Delsarte–Yudin bounds for 33 particles on the sphere S⁶ with the flat-topped repulsion exp(−(r/1.2)³)

N = 33 classical particles lie on the unit sphere in ℝ⁷, and r is the chord between two. The energy E sums exp(−(r/1.2)³) over all 528 pairs, and E₀ is its minimum. Particles may coincide.

Bounds are rounded outwards (lower ones down, upper ones up). Gaps and the slack on the trial come from the printed bounds, and shares of the slack are rounded so that they add up.

Write exp(−(r/1.2)³) as f(t), with t = x·y = 1 − r²/2. The zonal polynomials of S⁶ are P₁ = t, P₂ = (7t² − 1)/6, P₃ = (3t³ − t)/2, P₄ = (33t⁴ − 18t² + 1)/16, P₅ = (143t⁵ − 110t³ + 15t)/48, … By the addition theorem, each structure factor S_k = 1 + (2/33) Σ_pairs P_k(t) is a sum of squares. For h = Σ c_k P_k,
E = 544.5 c₀ − 16.5 h(1) + Σ_pairs (f − h) + 16.5 Σ_(k≥1) c_k S_k,
so E₀ ≥ 544.5 c₀ − 16.5 h(1) if h ≤ f and c₁, c₂, … ≥ 0. Numerically f = 0.256 + 0.513 P₁ + 0.343 P₂ + 0.0396 P₃ − 0.0735 P₄ − 0.0501 P₅ − 0.0159 P₆ + … The negative P₄ term rules out h = f.

Linear programs find h, and interval arithmetic proves h ≤ f. The dual optimum (uncertified) gives a particle w partners at each contact point t, and its first negative S_k shows the least degree worth trying next.
degree | t (w) with w ≥ 0.01 | f(t) | lower bound | next S_k ≤ −0.002 (k ≤ 14) | seconds
1 | −0.031 (32) | 0.18 | 95.1 | S₂ = −4.3 | 0.05
2 | −1 (3), 0.051 (28.4), 1 (0.59) | 0.01, 0.22, 1 | 113.381 | S₃ = −2.2 | 0.04
3 | −1 (2.4), 0 (28.3), 1 (1.4) | 0.01, 0.195, 1 | 113.593 | – | 0.1

The best of 300 descents puts the particles on 14 sites, to within r = 0.02: 5 sites holding 3 and 9 sites holding 2. Pairs of sites lie at t = −0.993 (×2), −0.992 (×5), −0.057 (×10), −0.024 (×20), −0.001 (×20), 0.004 (×4), 0.030 (×20), 0.071 (×10). Its S_k start 0.0038, 0.053, 0.31, 6.4, 0.25, 3.7. Its verified energy gives 113.593 ≤ E₀ ≤ 114.050. Random positions average 135.09, so the correlation energy (the amount that the upper bound saves) is 21.04. Relative to the correlation energy, the gap is 90% at degree 1, 3.2% at 2 and 2.2% at 3.

A short certificate is exactly
h = 0.238918 + 0.48356 P₁ + 0.26596 P₂ + 0.01156 P₃,
with h ≤ f proved on 26 subintervals. It has h(1) = 0.999998 against f(1) = 1, so E₀ ≥ 113.590. Its slack on the trial is 0.460. From unrounded values, the S_k supply 69.9% of that, including S₁ (6.5%), S₂ (50.7%) and S₃ (12.7%). The table shares out the rest, assigning the trial's pairs to the nearest local minimum of f − h.
t | P₁, P₂, P₃ | f | h | pairs | share of slack
−1 | −1, 1, −1 | 0.009758 | 0.009758 | 38 | 8.0%
0 | 0, −0.167, 0 | 0.194598 | 0.194591 | 466 | 22.1%
1 | 1, 1, 1 | 1.000000 | 0.999998 | 24 | under 0.1%

The same h gives E₀ ≥ 0.119459N² − 0.499999N for every N.
N | lower | trial's sites × occupancy | upper
31 | 99.300 | 3×3 + 11×2 | 99.723
32 | 106.326 | 4×3 + 10×2 | 106.791
33 | 113.590 | 5×3 + 9×2 | 114.050
34 | 121.094 | 6×3 + 8×2 | 121.501
35 | 128.837 | 7×3 + 7×2 | 129.144

Must particles come close? If all pairs have r ≥ r₀, h ≤ f is only needed there, and degree 14 gives E ≥ 113.628 for r₀ = 0.05, E ≥ 113.724 for r₀ = 0.1 and E ≥ 114.074 for r₀ = 0.2. The last exceeds the upper bound, so every ground state has a pair with r < 0.2.